Bounds on the lowest ²Σ⁺ and ⁴Π levels of BLi⁵⁺ at R = 0.8 bohr

Three electrons move in the continuum around fixed nuclei: B and Li are a distance R apart, where R = 0.8. In atomic units Ĥ = h₁ + h₂ + h₃ + 1/r₁₂ + 1/r₁₃ + 1/r₂₃, with h = −∇²/2 − 5/r_B − 3/r_Li. Energies omit the nuclear repulsion, 15/0.8 = 18.75. The point group is C∞v, of whose rotations about the z axis only multiples of 45° are used to sort the states. In each of the sectors ²Σ⁺ (totally symmetric) and ⁴Π (transforming like x), the levels are E₀ ≤ E₁ ≤ …, with each multiplet counted once. Enclose E₀.

Bounds are rounded outwards (lower ones and ρ down, upper ones up). Percentage gaps come from the printed numbers.

The simplest bound unites the centres. With the hydrogen-like g_A = −∇²/2 − 8/r_A, h = (5/8)g_B + (3/8)g_Li, so dropping the repulsion and filling each g's shells gives at least −72 for doublets (1s² 2s) and −48 for quartets (1s 2s 2p). The states of h below −1.53 are counted by the eigenvalues above 1 of its Birman–Schwinger kernel. Expanding that in 1300 Sturmians, with a bound on the rest, shows that eigenvalue number 31 is at most 0.966, so there are only 30: 10×σ + 6×π + 3×δ + φ. Gaussian orbitals |i⟩ approximate those, and 3×σ + 2×π more allow for correlation. Bounds on their residuals prove h ≥ Σ eᵢ|i⟩⟨i| − 1.53(1 − P), where P projects on all 37. These are the main ones used below, with their radius about the centre of charge, their mean inverse distance from each kind of centre (which shows where they sit) and their e:

orbital | √⟨r²⟩ | ⟨1/r_B⟩ | ⟨1/r_Li⟩ | e
1σ | 0.438 | 4.88 | 1.37 | −16.376
2σ | 0.661 | 1.62 | 3.25 | −9.943
1π | 0.893 | 1.43 | 1.17 | −6.193
3σ | 1.21 | 1.37 | 0.81 | −5.316
4σ | 1.2 | 1.19 | 1.26 | −4.174
5σ | 1.6 | 0.80 | 1.05 | −3.861
2π | 1.4 | 0.91 | 0.94 | −3.662
1δ | 1.6 | 0.77 | 0.73 | −3.253
3π | 2.0 | 0.71 | 0.63 | −3.001
4π | 2.3 | 0.52 | 0.53 | −2.047
1φ | 2.5 | 0.47 | 0.46 | −1.934

Without repulsion a configuration has its bare energy, the sum of its e. Bazley's projection restores part of the repulsion: by Cauchy–Schwarz, 1/r₁₂ is at least the operator that is (Q r₁₂ Q)⁻¹ on a set Q of orbital pairs and 0 elsewhere. One use of it is to split Ĥ into pairs, as half the sum of hᵢ + hⱼ + 2/rᵢⱼ. Each term is then above −23.898 (³Σ⁺) as a triplet and −27.724 (¹Σ⁺) as a singlet. That gives (3/4)(−23.898 − 27.724) ≥ −38.717 for doublets, which have on average 3/2 pairs of each kind, and (3/2)(−23.898) ≥ −35.847 for quartets, whose three pairs are all triplets. With the three projected repulsions kept together, a state with an electron outside P is only known to lie above the other two electrons' bound plus that electron's −1.53. That is a ceiling on the bounds, at −30.136 − 1.53 = −31.666 for doublets and −25.090 − 1.53 = −26.620 for quartets. With all pairs in Q, the sectors with the lowest bounds are:

sector | lowest configuration | bare | configurations | E₀ ≥
²Σ⁺ | (1σ)² 2σ | −16.376 − 16.376 − 9.943 = −42.695 | 1933 | −37.494
²Π | (1σ)² 1π | −16.376 − 16.376 − 6.193 = −38.945 | 2816 | −33.995
²Δ | (1σ)² 1δ | −16.376 − 16.376 − 3.253 = −36.005 | 2081 | −32.053
²Φ | (1σ)² 1φ | −16.376 − 16.376 − 1.934 = −34.686 | 1402 | ceiling
⁴Π | 1σ 2σ 1π | −16.376 − 9.943 − 6.193 = −32.512 | 1313 | −29.116
⁴Σ⁺ | 1σ 2σ 3σ | −16.376 − 9.943 − 5.316 = −31.635 | 797 | −28.648
⁴Δ | 1σ 2σ 1δ | −16.376 − 9.943 − 3.253 = −29.572 | 955 | −27.033
⁴Σ⁻ | 1σ (1π)² | −16.376 − 6.193 − 6.193 = −28.762 | 667 | ceiling
⁴Φ | 1σ 2σ 1φ | −16.376 − 9.943 − 1.934 = −28.253 | 634 | ceiling

The next bare energies in ²Σ⁺ are (1σ)² 3σ at −38.068, (1σ)² 4σ at −36.926 and (1σ)² 5σ at −36.613. The next bare energies in ⁴Π are 1σ 2σ 2π at −29.981, 1σ 2σ 3π at −29.320 and 1σ 2σ 4π at −28.366. With Q limited to pairs of the lowest orbitals (22 s in all), the ceiling and the first two levels' bounds are:

orbitals | ²Σ⁺ ceiling | E₀ ≥ | E₁ ≥ | ⁴Π ceiling | E₀ ≥ | E₁ ≥
2 | −32.004 | −38.065 | −35.791 | −26.732 | −31.396 | −28.865
4 | −31.995 | −38.055 | −35.782 | −26.732 | −29.400 | −28.865
5 | −31.948 | −37.994 | −34.593 | −26.720 | −29.379 | −28.853
7 | −31.931 | −37.918 | −33.868 | −26.693 | −29.347 | −28.826
13 | −31.926 | −37.909 | −33.857 | −26.691 | −29.283 | −27.359
17 | −31.908 | −37.872 | −33.804 | −26.681 | −29.270 | −27.347
30 | −31.901 | −37.862 | −33.785 | −26.679 | −29.251 | −27.322
33 | −31.869 | −37.775 | −33.747 | −26.657 | −29.205 | −27.277
37 | −31.666 | −37.494 | −33.473 | −26.620 | −29.116 | −27.236

For a normalized ψ of K symmetrized correlated Gaussians, λ = ⟨Ĥ⟩ is an upper bound and r = (Ĥ − λ)ψ is the residual. If λ < ρ ≤ E₁, then (Ĥ − E₀)(Ĥ − ρ) ≥ 0, which gives Temple's E₀ ≥ λ − ‖r‖²/(ρ − λ). Even with half its kinetic energy, h is certified to stay above −30. So with T the electrons' kinetic energy and any s > 0, Ĥ + c ≥ (T + s)/2 for c = 90 + s/2. Dividing the product by Ĥ + c discounts the residual's short wavelengths, and gives the weighted bound E₀ ≥ λ − μ(ρ + c)/(ρ − λ) for a certified μ ≥ 2⟨r|(T + s)⁻¹|r⟩. Both norms are rounded up far enough to cover the rounding of λ.

²Σ⁺ has ρ = −33.48, s = 20 and c = 100:

K | λ | ‖r‖² | μ | Temple's bound | weighted bound | seconds
4 | −36.658 | 238 | 0.685 | −111.6 | −50.997 | 0.3
8 | −36.918 | 183 | 0.341 | −90.2 | −43.516 | 0.6
16 | −37.083 | 121 | 0.135 | −70.7 | −39.576 | 1.3
32 | −37.141 | 66.3 | 0.0489 | −55.3 | −38.030 | 3.3
64 | −37.160 | 40.4 | 0.0106 | −48.2 | −37.352 | 11
128 | −37.1642 | 19.5 | 0.00203 | −42.46 | −37.2009 | 38
256 | −37.16496 | 8.31 | 0.000394 | −39.43 | −37.17208 | 140

In the last row ρ − λ = 3.68496, so the weighted bound subtracts 0.000394·66.52/3.68496 ≤ 0.00712.

⁴Π has ρ = −27.236, s = 20 and c = 100 (its Gaussians also reach ⁴Φ, which Bazley's bound puts above −26.620):

K | λ | ‖r‖² | μ | Temple's bound | weighted bound | seconds
4 | −28.525 | 158 | 0.557 | −151.2 | −59.968 | 0.4
8 | −28.829 | 121 | 0.299 | −104.8 | −42.487 | 1.0
16 | −28.977 | 87.4 | 0.121 | −79.2 | −34.035 | 2.5
32 | −29.032 | 51.7 | 0.0368 | −57.9 | −30.523 | 6.9
64 | −29.047 | 26.7 | 0.00977 | −43.8 | −29.440 | 21
128 | −29.050 | 16.6 | 0.00278 | −38.21 | −29.162 | 69
256 | −29.0519 | 6.99 | 0.000560 | −32.91 | −29.0744 | 250

In the last row ρ − λ = 1.8159, so the weighted bound subtracts 0.000560·72.764/1.8159 ≤ 0.0225.

Here are the lower bounds together. In brackets is each one's gap to the best upper bound, relative to the ionization energy (the ion's ground energy, from a separate trial function, less this level's upper bound: −29.883 + 37.164 = 7.281 for ²Σ⁺) and the mean electron repulsion (3.292 for ⁴Π).

method | ²Σ⁺ | ⁴Π
united centres | −72 (478%) | −48 (576%)
bare | −42.695 (76%) | −32.512 (105%)
pairs | −38.717 (21%) | −35.847 (206%)
Bazley, 37 orbitals | −37.494 (4.5%) | −29.116 (1.9%)
Temple | −39.43 (31%) | −32.91 (117%)
weighted | −37.17208 (0.098%) | −29.0744 (0.68%)
E₀ ∈ | [−37.17208, −37.16496] | [−29.0744, −29.0519]

⁴Π − ²Σ⁺ is in [8.09056, 8.12018], and the first row whose bound on ⁴Π proves that order is "bare". Adding 18.75 for the centres puts ²Σ⁺ above −18.423, at least 8.049 above separated ground-state B³⁺ + Li²⁺ (at most −(5 − 5/16)² − 9/2 ≤ −26.472, by a screened 1s² trial function). The lowest doublet is ²Σ⁺, as the same methods give ²Π ≥ −33.995, ²Δ ≥ −32.053 and at least −31.666 in every other sector. The lowest quartet is ⁴Π, as the same methods give ⁴Σ⁺ ≥ −28.648, ⁴Δ ≥ −27.033 and at least −26.620 in every other sector. The last trial functions have these means, which are not bounds (Σ runs over the electrons or their pairs, and equivalent centres are averaged):

state | kinetic energy | r₁₂ | Σ1/rᵢⱼ | Σ1/r_B | Σ1/r_Li
²Σ⁺ | 28.542 | 0.789 | 5.273 | 10.651 | 5.909
⁴Π | 22.547 | 1.07 | 3.292 | 7.619 | 5.598